Where Temple's bound loses for ¹Ag, ³B₃u and ³B₂u in two electrons on four charges 3/2 (60° rhombus, R = 1.5 bohr)

Two electrons move in the continuum around fixed point charges: X(1), X(2), X(3) and X(4) go round a rhombus of side R, whose angle at X(1) is 60°, where R = 1.5. In atomic units Ĥ = h₁ + h₂ + 1/r₁₂, with h = −∇²/2 − (3/2)/r_X(1) − (3/2)/r_X(2) − (3/2)/r_X(3) − (3/2)/r_X(4). Energies omit the Coulomb energy among the centres, 5·(9/4)/1.5 + (9/4)/2.598 ≈ 8.366. The point group is D2h, with X(1) at (1.30, 0, 0), X(2) at (0, 0.75, 0), X(3) at (−1.30, 0, 0) and X(4) at (0, −0.75, 0). In each of the sectors ¹Ag (totally symmetric), ³B₃u (transforming like x) and ³B₂u (transforming like y), the levels are E₀ ≤ E₁ ≤ …, with each multiplet counted once. How is a trial function's residual spread over kinetic energy, and what does weighting it gain?

Bounds are rounded outwards (lower ones and ρ down, upper ones up), and gaps and percentages come from the printed numbers. Gaps, w and w·m are rounded up, and shares of ‖r‖² down.

Certified lower bounds on the levels of h include −4.580 (1ag), −3.544 (1b₃u), −3.361 (1b₂u), −2.738 (2ag), −1.639 (2b₂u) and −1.615 (2b₃u). Their sums bound the levels of Ĥ, as the repulsion is positive. Bazley's projection, 1/r₁₂ ≥ (Q r₁₂ Q)⁻¹ with Q spanned by the pairs of 35 orbitals, restores part of it:

sector | some low configurations without repulsion | Bazley's E₀ ≥ | Bazley's E₁ ≥
¹Ag | (1ag)² −9.160, 1ag 2ag −7.318, (1b₃u)² −7.088 | −8.325 | −6.735
³B₃u | 1ag 1b₃u −8.124, 1b₃u 2ag −6.282, 1ag 2b₃u −6.195 | −7.565 | −5.827
³B₂u | 1ag 1b₂u −7.941, 1ag 2b₂u −6.219, 1b₂u 2ag −6.099 | −7.330 | −5.820

For a normalized ψ of K symmetrized correlated Gaussians, λ = ⟨Ĥ⟩ is an upper bound and r = (Ĥ − λ)ψ is the residual. If λ < ρ ≤ E₁, then (Ĥ − E₀)(Ĥ − ρ) ≥ 0, which gives Temple's E₀ ≥ λ − ‖r‖²/(ρ − λ). Even with half its kinetic energy, h is certified to stay above −5.8. So with T the electrons' kinetic energy and any s > 0, Ĥ + c ≥ (T + s)/2 for c = 11.6 + s/2. Dividing the product by Ĥ + c discounts the residual's short wavelengths, and gives the weighted bound E₀ ≥ λ − μ(ρ + c)/(ρ − λ) for a certified μ ≥ 2⟨r|(T + s)⁻¹|r⟩. Both norms are rounded up far enough to cover the rounding of λ.

Both norms come from m(t) = ⟨r|exp(−tT)|r⟩, in which kinetic energies above about 1/t are damped: ‖r‖² = m(0), and μ must be at least 2∫exp(−st)m(t)dt over t > 0. That integrand is convex, so trapezoids overestimate it, and any μ ≥ Σ w·m will do. The weight w is exp(−st) times the lengths of the intervals beside t, with 2/s for the unbounded one. Each sector's first table has m for several bases, and that sum for the largest, all rounded up. Its second compares some smaller bases' gaps with their error, estimated by the height δ of their λ above the best one.

¹Ag has ρ = −6.735, s = 2 and c = 12.6:

t | m, K = 8 | m, K = 32 | m, K = 128 | w | w·m
0 | 1.87 | 0.526 | 0.0767 | 2.00×10⁻⁵ | 1.54×10⁻⁶
2×10⁻⁵ | not computed | not computed | 0.00742 | 0.000100 | 7.42×10⁻⁷
0.0001 | not computed | 0.161 | 0.00267 | 0.000480 | 1.29×10⁻⁶
0.0005 | not computed | 0.0572 | 0.000831 | 0.00190 | 1.58×10⁻⁶
0.002 | 0.517 | 0.0256 | 0.000312 | 0.00947 | 2.96×10⁻⁶
0.01 | 0.170 | 0.00768 | 9.35×10⁻⁵ | 0.0471 | 4.41×10⁻⁶
0.05 | 0.0557 | 0.00175 | 1.85×10⁻⁵ | 0.172 | 3.19×10⁻⁶
0.2 | 0.0119 | 0.000311 | 2.22×10⁻⁶ | 0.637 | 1.42×10⁻⁶
1 | 0.000485 | 2.25×10⁻⁵ | 1.10×10⁻⁷ | 0.244 | 2.69×10⁻⁸

The sum is at most 1.72×10⁻⁵. With μ = 1.72×10⁻⁵ and λ = −8.2858560 the gap is 1.72×10⁻⁵·5.865/1.5508560 ≤ 0.0000651, against Temple's 0.0767/1.5508560 ≤ 0.0495. So E₀ ∈ [−8.2859211, −8.2858560].

K | λ | δ | ‖r‖² | μ | Temple gap/δ | weighted gap/δ
2 | −8.157 | 0.129 | 3.84 | 0.242 | 21 | 7.7
4 | −8.241 | 0.0449 | 3.00 | 0.0986 | 44 | 8.6
8 | −8.269 | 0.0169 | 1.87 | 0.0341 | 72 | 7.7
16 | −8.2825 | 0.00336 | 1.25 | 0.00817 | 240 | 9.2
32 | −8.28533 | 0.000526 | 0.526 | 0.00135 | 645 | 9.7

³B₃u has ρ = −5.827, s = 2 and c = 12.6:

t | m, K = 8 | m, K = 32 | m, K = 128 | w | w·m
0 | 1.68 | 0.439 | 0.0743 | 2.00×10⁻⁵ | 1.49×10⁻⁶
2×10⁻⁵ | not computed | not computed | 0.00515 | 0.000100 | 5.15×10⁻⁷
0.0001 | not computed | 0.107 | 0.00168 | 0.000480 | 8.07×10⁻⁷
0.0005 | not computed | 0.0383 | 0.000463 | 0.00190 | 8.80×10⁻⁷
0.002 | 0.425 | 0.0162 | 0.000175 | 0.00947 | 1.66×10⁻⁶
0.01 | 0.138 | 0.00462 | 5.58×10⁻⁵ | 0.0471 | 2.63×10⁻⁶
0.05 | 0.0345 | 0.000994 | 1.15×10⁻⁵ | 0.172 | 1.98×10⁻⁶
0.2 | 0.00671 | 0.000155 | 1.47×10⁻⁶ | 0.637 | 9.37×10⁻⁷
1 | 0.000532 | 8.27×10⁻⁶ | 5.50×10⁻⁸ | 0.244 | 1.35×10⁻⁸

The sum is at most 1.10×10⁻⁵. With μ = 1.10×10⁻⁵ and λ = −7.5525160 the gap is 1.10×10⁻⁵·6.773/1.7255160 ≤ 0.0000432, against Temple's 0.0743/1.7255160 ≤ 0.0431. So E₀ ∈ [−7.5525592, −7.5525160].

K | λ | δ | ‖r‖² | μ | Temple gap/δ | weighted gap/δ
2 | −7.421 | 0.132 | 3.88 | 0.244 | 18 | 7.9
4 | −7.514 | 0.0385 | 2.86 | 0.0803 | 44 | 8.4
8 | −7.5420 | 0.0105 | 1.68 | 0.0244 | 93 | 9.2
16 | −7.5503 | 0.00222 | 0.922 | 0.00516 | 241 | 9.1
32 | −7.55219 | 0.000326 | 0.439 | 0.000813 | 781 | 9.8

³B₂u has ρ = −5.82, s = 2 and c = 12.6:

t | m, K = 8 | m, K = 32 | m, K = 128 | w | w·m
0 | 2.04 | 0.502 | 0.0793 | 2.00×10⁻⁵ | 1.59×10⁻⁶
2×10⁻⁵ | not computed | not computed | 0.00588 | 0.000100 | 5.88×10⁻⁷
0.0001 | not computed | 0.127 | 0.00199 | 0.000480 | 9.56×10⁻⁷
0.0005 | 1.05 | 0.0437 | 0.000592 | 0.00190 | 1.13×10⁻⁶
0.002 | 0.522 | 0.0178 | 0.000229 | 0.00947 | 2.17×10⁻⁶
0.01 | 0.152 | 0.00530 | 7.60×10⁻⁵ | 0.0471 | 3.58×10⁻⁶
0.05 | 0.0383 | 0.00120 | 1.62×10⁻⁵ | 0.172 | 2.79×10⁻⁶
0.2 | 0.00636 | 0.000155 | 1.97×10⁻⁶ | 0.637 | 1.26×10⁻⁶
1 | 0.000364 | 7.66×10⁻⁶ | 9.41×10⁻⁸ | 0.244 | 2.30×10⁻⁸

The sum is at most 1.41×10⁻⁵. With μ = 1.41×10⁻⁵ and λ = −7.3152684 the gap is 1.41×10⁻⁵·6.78/1.4952684 ≤ 0.0000640, against Temple's 0.0793/1.4952684 ≤ 0.0531. So E₀ ∈ [−7.3153324, −7.3152684].

K | λ | δ | ‖r‖² | μ | Temple gap/δ | weighted gap/δ
2 | −7.199 | 0.116 | 3.80 | 0.181 | 24 | 7.7
4 | −7.277 | 0.0383 | 2.65 | 0.0720 | 47 | 8.7
8 | −7.303 | 0.0123 | 2.04 | 0.0259 | 112 | 9.6
16 | −7.3128 | 0.00247 | 0.808 | 0.00555 | 219 | 10
32 | −7.31489 | 0.000378 | 0.502 | 0.000920 | 888 | 11

At most 2.72 m(t) of ‖r‖² can lie at kinetic energies T < 1/t, so the rest lies higher. That share is shown for the largest basis, using a lower bound on its ‖r‖². The table also gives the factors by which the error and the two norms fall as K grows, and the enclosure's width relative to the ionization energy (the ion's ground energy, from a separate trial function, less this level's upper bound: −4.579 + 8.285 = 3.706 for ¹Ag, −4.579 + 7.552 = 2.973 for ³B₃u, −4.579 + 7.315 = 2.736 for ³B₂u).

sector | share of ‖r‖² | K | δ falls by | μ by | ‖r‖² by | width | seconds for the largest basis
¹Ag | 1 − 2.72·0.00742/0.0766 ≥ 73% at T > 50000 | 8 → 32 | 32 | 25 | 3.6 | 0.0018% | 49
³B₃u | 1 − 2.72·0.00515/0.0741 ≥ 81% at T > 50000 | 8 → 32 | 32 | 30 | 3.8 | 0.0015% | 50
³B₂u | 1 − 2.72·0.00588/0.0791 ≥ 79% at T > 50000 | 8 → 32 | 33 | 28 | 4.1 | 0.0023% | 50